A donor in a flat parabolic dot and a perpendicular magnetic field

The confinement has ω_x = 0.25 and ω_y = 2, and B = 1 lies along z. In effective atomic units and without spin, H = ½(p + A)² + 0.03125x² + 2y² − 1/r, with A = (−(8/9)y, (1/9)x). Enclose E, the lowest level with odd parity under (x, y) → (−x, −y), in the 2D continuum.

Bounds, including intermediate ones, are rounded outwards (lower ones down, upper ones up). Gaps and percentages come from the printed numbers.

Expanded, H = H₀ − 1/r with H₀ = ½p² + (97/2592)x² + (194/81)y² + (1/9)x p_y − (8/9)y p_x. Its normal modes have Ω⁴ − 5.0625Ω² + 0.25 = 0, or Ω = 0.2233 and 2.239, with one quantum of 0.2233 for the odd parity. So its spectrum in the sector starts at E₀ ≈ 1.454.

By the diamagnetic inequality, 0.455(p + A)² − 1/r ≥ −2/0.91. The rest of H is at least 0.4146, so E ≥ −1.7833. Giving 0.225p² to the attraction puts its level n = 3/2 at −(2/9)/0.45. Then H₀ − 0.225p² has Ω⁴ − (1655/576)Ω² + 0.05316 = 0, or Ω = 0.13646 and 1.6896, with one quantum of 0.13646 for the odd parity, so it's at least 1.0494. Together, E ≥ 0.5555. From above, the trial function r e^(−λr) with n, m = 3/2, −1 has ⟨H⟩ ≈ 0.5λ² − (2/3)λ − 0.5 + 6.081/λ², and λ = 2.1 gives E ≤ 1.6840.

To prove E ≥ ε, show that H − ε has no negative eigenvalue. For a share t of the kinetic energy, write H − ε = [t(p² + λ²)/2 − 1/r] + W. The bracket is diagonal in the Sturmians, which are Coulomb functions with the common exponent λ and ⟨1/r⟩ = 1. Its entries are tλn − 1, with n = radial nodes + |m| + ½, so only the first few are negative. If W ≥ 0, then W ≥ WP(PWP)⁻¹PW for any projector P (Aronszajn), and with P on a few Sturmians that leaves a finite matrix.

Now P takes all Sturmians with n ≤ N. The upper bound is Rayleigh–Ritz's in the same shells, with its own λ, and both are checked in interval arithmetic.
N | functions | λ | t | lower | upper | gap/binding | seconds, given λ
3/2 | 2 | 2.3 | 0.24 | 0.61 | 1.26 | 0.91 | 0.03
5/2 | 4 | 1.8 | 0.314 | 0.675 | 1.09 | 0.58 | 0.04
7/2 | 8 | 2.5 | 0.191 | 0.698 | 0.86 | 0.23 | 0.04
11/2 | 18 | 3 | 0.137 | 0.726 | 0.765 | 0.055 | 0.04
15/2 | 32 | 3 | 0.135 | 0.7381 | 0.7486 | 0.015 | 0.05
21/2 | 60 | 3 | 0.134 | 0.74261 | 0.7446 | 0.0028 | 0.07
29/2 | 112 | 4 | 0.08085 | 0.743426 | 0.743564 | 1.9e-4 | 0.2
41/2 | 220 | 4 | 0.08084 | 0.7435144 | 0.74351704 | 3.7e-6 | 0.6
57/2 | 420 | 4 | 0.08084 | 0.743516507 | 0.743516545 | 5.3e-8 | 2
With E₀ ≈ 1.4544322319, the binding energy obeys 0.710915686 ≤ E₀ − E ≤ 0.710915725, and relative gaps use its lower end. The earlier lower bounds fall short of the best upper one by 355% (diamagnetic inequality) and 26% (shared kinetic energy).

Keeping only the lowest angular momenta, at N = 29/2 and the same λ, with t searched afresh:
max abs(m) | its weight in ψ at N = 57/2 (uncertified) | lower | upper
1 | 0.8832 | 0.63 | 1.03
3 | 0.0992 | 0.709 | 0.812
5 | 0.0147 | 0.733 | 0.761
7 | 0.0024 | 0.7403 | 0.7476
9 | 4.1e-4 | 0.74255 | 0.74446

The best Ritz function's moments (uncertified), with the first trial's in brackets, are ⟨1/r⟩ ≈ 0.880 (1.40), ⟨x²⟩ ≈ 2.31 (0.567), ⟨y²⟩ ≈ 0.247 (0.567) and ⟨L_z⟩ ≈ −0.375 (−1.00).

Varying B:
B | E₀ | binding at least | at most
0.35 | 1.385 | 0.65944 | 0.65945
0.7 | 1.414 | 0.68219 | 0.68220
1 | 1.454 | 0.71091 | 0.71092
1.4 | 1.529 | 0.75849 | 0.75850

The sector's lowest level of H + gy² is concave in g, and its slope is the mean ⟨y²⟩. So the chords between lower bounds at ±g and E ≤ 0.743516545 enclose that mean.
g | lower at g | lower at −g | mean ≥ | ≤
0.009 | 0.745736488 | 0.741291131 | 0.24666 | 0.24727
0.0009 | 0.743738745 | 0.743294212 | 0.24688 | 0.24704
0.00009 | 0.743538731 | 0.743494280 | 0.24651 | 0.24739